Lehmann's bounds on three ¹A₁ levels of BHe₂⁷⁺ (isosceles triangle with apex angle 90°, R = 0.5 bohr)

Two electrons move in the continuum around fixed nuclei: He(1) and He(2) are each a distance R from B, at an angle of 90°, where R = 0.5. In atomic units Ĥ = h₁ + h₂ + 1/r₁₂, with h = −∇²/2 − 2/r_He(1) − 5/r_B − 2/r_He(2). Energies omit the nuclear repulsion, 2·10/0.5 + 4/0.7071 ≈ 45.657. The point group is C2v, with He(1) at (0, 0.35, −0.20), B at (0, 0, 0.16) and He(2) at (0, −0.35, −0.20). In the sector ¹A₁ (totally symmetric), the levels are E₀ ≤ E₁ ≤ …, with each multiplet counted once. Enclose the lowest few together.

Energy bounds are rounded outwards (lower ones and ρ down, upper ones up), and certified gaps are rounded up. Heights above E₀ and their percentages come from the printed bounds.

The states of h below −1.95 are counted by the eigenvalues above 1 of its Birman–Schwinger kernel. Expanding that in 1950 Sturmians, with a bound on the rest, shows that eigenvalue number 31 is at most 0.926, so there are only 30: 13×a₁ + 7×b₂ + 7×b₁ + 3×a₂. Gaussian orbitals |i⟩ approximate those, and 3×b₂ + 5×a₁ + a₂ + 2×b₁ more allow for correlation. Bounds on their residuals prove h ≥ Σ eᵢ|i⟩⟨i| − 1.95(1 − P), where P projects on all 41. These are the main ones used below, with their radius about the centre of charge, their mean inverse distance from each kind of centre (which shows where they sit) and their e:

orbital | √⟨r²⟩ | ⟨1/r_He(1)⟩ | ⟨1/r_B⟩ | e
1a₁ | 0.350 | 2.14 | 4.98 | −20.676
2a₁ | 0.647 | 2.06 | 2.19 | −10.018
3a₁ | 1.0 | 1.11 | 1.60 | −7.068
4a₁ | 1.3 | 1.11 | 1.02 | −4.731
5a₁ | 1.4 | 0.92 | 0.96 | −4.359
6a₁ | 1.4 | 0.89 | 0.94 | −4.319
7a₁ | 2.0 | 0.62 | 0.79 | −3.521

Without repulsion a configuration has its bare energy, the sum of its e. A state with an electron outside P is only known to lie above −20.676 − 1.95 = −22.626, a ceiling on every bound from these orbitals. Bazley's projection restores part of the repulsion: by Cauchy–Schwarz, 1/r₁₂ is at least the operator that is (Q r₁₂ Q)⁻¹ on a set Q of configurations and 0 elsewhere, so that replacement lowers every level.

Alone in Q, a configuration is lifted by 1/⟨r₁₂⟩, which is less than its true ⟨1/r₁₂⟩, while the others stay at their bare energies. The lowest few are:

sector | configuration | bare | ⟨r₁₂⟩ | bare + 1/⟨r₁₂⟩ | ⟨1/r₁₂⟩
¹A₁ | (1a₁)² | −20.676 − 20.676 = −41.352 | 0.4266 | −39.01 | 3.16
¹A₁ | 1a₁ 2a₁ | −20.676 − 10.018 = −30.694 | 0.6480 | −29.15 | 2.16
¹A₁ | 1a₁ 3a₁ | −20.676 − 7.068 = −27.744 | 0.9361 | −26.68 | 1.50
¹A₁ | 1a₁ 4a₁ | −20.676 − 4.731 = −25.407 | 1.245 | −24.60 | 1.02
¹A₁ | 1a₁ 5a₁ | −20.676 − 4.359 = −25.035 | 1.369 | −24.30 | 0.953
¹A₁ | 1a₁ 6a₁ | −20.676 − 4.319 = −24.995 | 1.332 | −24.24 | 0.931
¹A₁ | 1a₁ 7a₁ | −20.676 − 3.521 = −24.197 | 1.879 | −23.66 | 0.754

That projection supplies a ρ ≤ Eₙ. Take the lowest n Ritz functions ψ of K correlated Gaussians, with upper bounds λ and residuals r = (Ĥ − λ)ψ. If their matrix of (Ĥ − x)(Ĥ − ρ) has k negative eigenvalues, then at least k levels lie between x and ρ, so Eₙ₋ₖ > x. That is Lehmann's bound. Even with half its kinetic energy, h is certified to stay above −34. So with T the electrons' kinetic energy and any s > 0, Ĥ + c ≥ (T + s)/2 for c = 68 + s/2. Dividing the product by Ĥ + c gives a weighted bound, in which (ρ + c)μ takes the place of ‖r‖² when x is near λ, for a certified μ ≥ 2⟨r|(T + s)⁻¹|r⟩. For comparison, "one by one" estimates the gap from applying that to single functions from the top down, each taking as its ρ the better of the result for the level above and Bazley's bound on it.

¹A₁ has 18·19/2 (a₁⊗a₁) + 10·11/2 (b₂⊗b₂) + 9·10/2 (b₁⊗b₁) + 4·5/2 (a₂⊗a₂) = 281 configurations. With Q made from the lowest orbitals:

orbitals | size of Q | E₀ ≥ | E₁ ≥ | E₂ ≥ | E₃ ≥
1 | 1 | −39.008 | −30.694 | −27.744 | −25.407
2 | 3 | −38.944 | −29.102 | −27.744 | −25.407
3 | 4 | −38.929 | −29.092 | −27.744 | −25.407
4 | 5 | −38.921 | −29.091 | −27.744 | −25.407
6 | 12 | −38.859 | −29.061 | −26.617 | −25.035
9 | 20 | −38.852 | −29.026 | −26.614 | −24.995
13 | 34 | −38.841 | −29.010 | −26.608 | −24.580
30 | 153 | −38.812 | −28.985 | −26.543 | −24.545
35 | 203 | −38.769 | −28.897 | −26.536 | −24.496
41 | 281 | −38.543 | −28.768 | −26.401 | −24.471

Take n = 3, ρ = −24.471, s = 20 and c = 78. In brackets is each Ritz value's gap to its weighted lower bound, with both rounded outwards:

K | λ₀ | λ₁ | λ₂ | seconds
12 | −38.194 (1.022) | −28.385 (7.445) | −26.106 (7.541) | 0.9
24 | −38.289 (0.234) | −28.573 (1.670) | −26.285 (2.050) | 1.9
48 | −38.310 (0.047) | −28.632 (0.245) | −26.320 (0.464) | 4.9
96 | −38.3148 (0.0061) | −28.640 (0.034) | −26.328 (0.069) | 14
192 | −38.31533 (0.00072) | −28.6410 (0.0042) | −26.3291 (0.0084) | 50
384 | −38.315394 (0.000089) | −28.64111 (0.00067) | −26.3292 (0.0015) | 200

At K = 384, the certified gaps compare with the estimates from the matrix's diagonal alone:

level | ‖r‖²/(ρ − λ) | unweighted gap | μ(ρ + c)/(ρ − λ) | weighted gap | one by one
E₀ | 4.63/13.844394 ≈ 0.33 | 0.35 | 2.26×10⁻⁵·53.529/13.844394 ≈ 8.7×10⁻⁵ | 0.000089 | 0.00012
E₁ | 3.32/4.17011 ≈ 0.80 | 0.81 | 5.11×10⁻⁵·53.529/4.17011 ≈ 0.00066 | 0.00067 | 0.0011
E₂ | 3.17/1.8582 ≈ 1.7 | 1.8 | 4.77×10⁻⁵·53.529/1.8582 ≈ 0.0014 | 0.0015 | 0.0014

level | leading configurations (uncertified) | best enclosure | height above E₀
E₀ | (1a₁)² 99% | [−38.315483, −38.315394] | —
E₁ | 1a₁ 2a₁ 98% | [−28.64178, −28.64111] | [9.673614, 9.674373] (±0.0039%)
E₂ | 1a₁ 3a₁ 97% | [−26.3307, −26.3292] | [11.984694, 11.986283] (±0.0066%)